⁵⁴Fe in the f7/2–p3/2–f5/2–p1/2 shell model with a Gaussian force

⁵⁴Fe is modelled as six protons outside an inert ⁴⁸Ca core, in the finite basis of the orbits 0f7/2, 1p3/2, 0f5/2 and 1p1/2 at ε = 0, 3.5, 4.7 and 6 MeV. They interact only through the force v exp(−r₁₂²/(0.8 b)²), for oscillator orbitals of length b, with v = −40 MeV in spin singlets and 0 MeV in triplets. Bound the ground-state energy E, the lowest of 3,952 levels.

Bounds are rounded outwards (lower ones down, upper ones up). Gaps come from the printed numbers, and each set of other percentages is rounded to sum to 100%, counting any unlisted rest.

Some diagonal elements of the interaction V, in MeV:
f7/2–f7/2, J = 0, 2, 4, 6: −1.91, −0.66, −0.33, −0.22
f7/2–p3/2, J = 2…5: −0.97, −0.11, −0.35, 0
f7/2–f5/2, J = 1…6: 0, −0.16, 0, −0.37, 0, −1.33
p3/2–p3/2, J = 0, 2: −1.57, −0.46
p3/2–f5/2, J = 1…4: 0, −0.16, −0.06, −0.63
f5/2–f5/2, J = 0, 2, 4: −1.43, −0.47, −0.20
Between J = 0 pairs in f7/2, p3/2, f5/2, p1/2, V ≈ [−1.91, −0.68, −1.66, −0.48; −0.68, −1.57, −0.59, −1.11; −1.66, −0.59, −1.43, −0.42; −0.48, −1.11, −0.42, −0.78].

Average over all determinants of (f7/2)⁶. Pair counts times means of the unrounded V are 15·(−0.395) for f7/2–f7/2. With Σε = 0, this centroid gives E ≤ −5.92.

H is the sum over 15 pairs of V + (ε₁ + ε₂)/5, whose lowest eigenvalues are at least −3.218 (J = 0), −1.616 (J = 2), −0.966 (J = 4) and −0.853 (J = 6). So E ≥ 15·(−3.218) ≥ −48.27. By Yang's bound one pair state holds at most 6·16/(2·20) = 12/5 pairs, so filling the multiplets gives E ≥ (12/5)·(−3.218) + 12·(−1.616) + (3/5)·(−0.966) ≥ −27.70.

Minimizing ⟨H⟩ over two-body density matrices that obey necessary conditions gives a lower bound. Coupled to good angular momentum, the matrix has 94 entries. D, Q and G require ⟨O†O⟩ ≥ 0 for O = aa, a†a† and a†a, and T1 and T2 require ⟨O†O + OO†⟩ ≥ 0 for a†a†a† and a†a†a, in blocks labelled by the rank of O. Where a row's optimum clearly violates a block not yet imposed, one is named.
conditions | blocks, largest size | E ≥ | gap | violated eigenvalue | time
D | 7, 8 | −48.269 | 1688% | G(1): −2.0 | 30 ms
DQ | 14, 8 | −48.269 | 1688% | G(1): −2.0 | 50 ms
DG | 15, 13 | −8.454 | 7.0% | T2(3/2): −0.011 | 0.1 s
DQG | 22, 13 | −8.454 | 7.0% | T2(3/2): −0.011 | 60 ms
+T1 | 31, 28 | −8.454 | 7.0% | T2(3/2): −0.011 | 0.2 s
+T2 | 41, 89 | −8.335 | 2.0% | – | 3 s
From above, Hartree–Fock (0.1 s) gives −6.538, seniority 0 (15 states, 10 ms) gives −8.191 and diagonalization (3,952 states, 0.2 s) gives −8.288. So −8.335 ≤ E ≤ −8.288 MeV, with the lower bound from the +T2 row, whose own certificate isn't printed. Gaps to that upper bound are shares of 2.368 MeV, the trial state's gain below the centroid.

In the trial state, the DQG certificate's squares make up its gap of 0.166 MeV (D 51%, G 49%). Of its 8 G blocks, these matter most. Listed, from unrounded values, are the lowest eigenvalue at the DQ optimum, the MeV lost if the block is dropped, its squares' value in the trial state, and the main transitions in its leading square.
block | eigenvalue | loss | value | transitions
(1) | −1.96 | 5.6 | 0.02 | 57% f5/2→f7/2, 17% f7/2→f7/2, 12% p3/2→p3/2
(3) | −1.96 | 0.48 | 0.02 | 28% p1/2→f7/2, 21% p3/2→f7/2, 13% p1/2→f5/2
(2) | −1.21 | 0.15 | 0.02 | 60% f5/2→f7/2, 20% p3/2→f7/2, 7% p1/2→p3/2
(5) | −1.96 | 0.089 | 0.01 | 51% p3/2→f7/2, 37% f7/2→f7/2, 11% f5/2→f5/2
(4) | −1.21 | 0.031 | 0.01 | 75% f5/2→f7/2, 20% p1/2→f7/2

The orbits' occupations (uncertified), and the number of pairs in the fullest J = 0 state, with I the total spin:
optimum | f7/2 | p3/2 | f5/2 | p1/2 | pairs | ⟨I²⟩
DQ | 3.92 | 0.68 | 1.17 | 0.23 | 15.00 | −298.7
DQG | 5.76 | 0.07 | 0.16 | 0.02 | 1.57 | 0.02
+T1 | 5.76 | 0.07 | 0.16 | 0.02 | 1.57 | 0.02
+T2 | 5.78 | 0.06 | 0.15 | 0.01 | 1.57 | 0.1
Hartree–Fock | 5.98 | 0.01 | 0.01 | <0.001 | 0.74 | 7.1
seniority 0 | 5.79 | 0.05 | 0.15 | 0.01 | 1.60 | 0
diagonalization | 5.79 | 0.05 | 0.15 | 0.01 | 1.58 | 0

The lowest level of each of these spins, with the same H, has these two lower bounds and upper bound:
I | DQG | +T2 | E ≤
0 | −8.46 | −8.31 | −8.28
2 | −8.33 | −8.16 | −6.84
4 | −7.95 | −7.65 | −6.47
6 | −7.26 | −6.70 | −6.38
8 | −6.06 | −4.99 | −2.61
10 | −4.09 | −2.62 | −2.31
Above the I = 0 level, I = 2 lies at 0.12 to 1.47, I = 4 lies at 0.63 to 1.84 and I = 6 lies at 1.58 to 1.93 MeV, and I = 8 and 10 lie above it too.